Two electrons in an oblate quantum dot

Two electrons in a trap with frequencies 1, 1 and 2.5 have the relative Hamiltonian H = p² + ¼[x² + y² + 6.25z²] + λ/r on ℝ³, in oscillator units, with λ = 6. E₁ ≤ E₂ ≤ … are its triplet levels that are even in z, with angular momentum 1 about that axis.

Bounds, including ρ, are rounded outwards (lower ones down, upper ones up). Gaps come from the printed numbers.

At λ = 0, the levels 2.5(i + ½) + (j + 1), with i even and j = 1, 3, …, begin with 3.25 at (0, 1), 5.25 at (0, 3), 7.25 at (0, 5), 8.25 at (2, 1), 9.25 at (0, 7) and 10.25 at (2, 3). The tangent 6/r ≥ 9/2.66 − 3r²/2.66³ takes 0.6376 off each squared trap frequency, leaving modes 2.3691 and 0.6020. So E₁ ≥ 5.772 from 3.3835 + 0.5 × 2.3691 + 2 × 0.6020 and E₂ ≥ 6.976 from 3.3835 + 0.5 × 2.3691 + 4 × 0.6020.

Trial functions are rᵏ Y(l, m = 1) exp(−0.4r²), with θ the angle from the z axis and |l| ≤ k ≤ D. H sends rᵏ to [l(l + 1) − k(k + 1)]rᵏ⁻² + λrᵏ⁻¹ + (1.6k + 2.4)rᵏ + (−0.39 + 1.3125 cos²θ)rᵏ⁺², and between l = 1, 3 and 5, cos²θ has diagonal 1/5, 7/15, 19/39 and couplings √(8/175) and √(40/693).

Levels rise with λ, and if Eₙ₊₁ ≥ ρ, a state with mean η < ρ and variance σ² proves Eₙ ≥ η − σ²/(ρ − η). So start from E₆ ≥ 10.25, and raise λ while the Ritz value of E₅ (D = 28) stays under that.
λ | Ritz values just below η | η − σ²/(ρ − η) | from here on
2.4 | 4.52, 6.38, 8.28, 9.32 | 10.20501 − (1.34×10⁻⁷)/(10.25 − 10.20501) | E₅ ≥ 10.205
4.4 | 5.45, 7.25, 9.09 | 10.1607 − (2.5×10⁻⁹)/(10.205 − 10.1607) | E₄ ≥ 10.16

At λ = 6, take ρ = 10.16. On the lowest three Ritz vectors, each negative eigenvalue μ of H − ρ against (H − ρ)² gives one of Lehmann's lower bounds ρ + 1/μ, from E₃ down. E₁'s gap is relative to its Coulomb shift 2.88.
D | functions | E₃ | E₂ | E₁ | σ² for E₁ | gap | time
4 | 6 | [6.81, 11.86] | [5.41, 8.84] | ≤ 6.303 | 0.92 | – | 7 ms
6 | 12 | [7.74, 10.65] | [6.09, 8.16] | ≤ 6.161 | 0.24 | – | 10 ms
8 | 20 | [7.93, 10.02] | [6.13, 7.96] | [−4.39, 6.14] | 0.045 | 366% | 10 ms
12 | 42 | [9.25, 9.73] | [7.894, 7.907] | [6.13131, 6.13152] | 0.00075 | 0.0073% | 20 ms
16 | 72 | [9.696, 9.712] | [7.90476, 7.90493] | [6.1314722, 6.1314742] | 7.6×10⁻⁶ | 6.9×10⁻⁵% | 40 ms
24 | 156 | [9.7114914, 9.7114951] | [7.904911062, 7.904911080] | [6.131473850, 6.131473851] | 3.7×10⁻¹⁰ | 3.5×10⁻⁸% | 0.10 s
For E₁ alone, ρ = 6.976 would have served too. E₁'s trial state has weights 0.8138, 0.1608, 0.0226, 0.0025, 0.0002 in l = 1, 3, 5, 7, 9, and under 0.0001 in each other l.